Frustrating spins 1/2 and 1 on an 8-site fragment of the face-centred cubic lattice

Sites 1, 4, 6, 7 have spin s = 1; sites 2, 3, 5, 8 have spin s = 1/2. H = Σ J Sᵢ·Sⱼ over 14 bonds:
J = 1 on 1–3, 1–5, 2–4, 2–6, 3–7, 4–8, 5–6, 7–8
J = x on 1–4, 1–6, 1–7, 4–6, 4–7, 6–7
As x rises from 0, bound the first point x* at which the ground state's total spin changes.

Bounds are rounded outwards (lower ones down, upper ones up), and the intercepts and slopes of the states' lines are rounded up. Percentages come from the printed bounds.

Write H = A + xB. For x ≤ 0, Lieb–Mattis applies to the sublattices {1,4,6,7} and {2,3,5,8}, of spins 4×1 = 4 and 4×1/2 = 2, so S = 2. Let E be the lowest energy with S = 2, and F that of the other 6 sectors. Certified diagonalization (<0.1 s) gives, at x = 0:
S | multiplets | energy ≥ | slope ⟨B⟩ ≤
0 | 30 | −4.837 | −2.426
1 | 72 | −5.194 | 0.758
2 | 76 | −5.825 | 4.966
3 | 52 | −4.045 | 5.250
4 | 24 | −1.762 | 5.568
5 | 7 | 0.999 | 6.001
The one sector left out has energy ≥ 3.999.

Split B into solvable pieces, with S(…) summing spins:
  0.5 S(1,4,6,7)² ≥ 0
Subtract the squares' s(s+1) terms, 2×2 = 4. So B ≥ −4. By Weyl, F ≥ −5.194 − 4x while E's state at x = 0 gives E ≤ −5.824 + 4.966x, so x* ≥ 0.63/8.966 ≥ 0.0702.

E and F are concave, so they lie above their chords and below their states' lines ⟨A⟩ + x⟨B⟩. The spin holds while one of E's lines is under F's chords, and has changed once one of F's lines is under E's chords. A coarse scan first finds the spin changed at x = 0.5, so start there.
x = 0.5: E ≥ −4.233 with line −3.9 − 0.664x, and F ≥ −6.161 (S = 0) with line −4.741 − 2.838x.
  −5.824 + 4.966x minus F's chord is −0.63 at 0 and 2.82 at 0.5, so x* ≥ 0.5×0.63/3.45 ≥ 0.091.
  −4.741 − 2.838x minus E's chord is 1.084 at 0 and −1.927 at 0.5, so x* ≤ 0.5×1.084/3.011 ≤ 0.181.
x = 0.15: E ≥ −5.116 with line −5.779 + 4.426x, and F ≥ −5.212 (S = 0) with line −4.826 − 2.567x.
  −5.779 + 4.426x minus F's chord is −0.585 at 0 and 0.0969 at 0.15, so x* ≥ 0.15×0.585/0.6819 ≥ 0.1286.
  −4.826 − 2.567x minus E's chord is 0.999 at 0 and −0.09505 at 0.15, so x* ≤ 0.15×0.999/1.09405 ≤ 0.1370.
x = 0.135: E ≥ −5.1825 with line −5.7896 + 4.4973x, and F ≥ −5.1732 (S = 0) with line −4.8283 − 2.554x.
  [0, 0.135] is safe: at worst, at 0.135, −5.182 < −5.174.
  −5.7896 + 4.4973x minus F's chord is −0.0092645 at 0.135 and 0.096995 at 0.15, so x* ≥ 0.135 + 0.015×0.0092645/0.1062595 ≥ 0.1363.
  −4.8283 − 2.554x minus E's chord is 0.00941 at 0.135 and −0.0954 at 0.15, so x* ≤ 0.135 + 0.015×0.00941/0.10481 ≤ 0.1364.

So 0.1363 ≤ x* ≤ 0.1364. The width is 0.073% of the lower end, and Weyl's bound reached 52% of that end. To first order in x, S = 0 would cross at (−4.837 + 5.825)/(4.966 + 2.426) ≈ 0.134. Classical spins start to cant near 0.125. Further diagonalization finds a ground state with S = 0 at x = 0.137, 0.5, 1, 1.5, 2, 3, 5 and 10.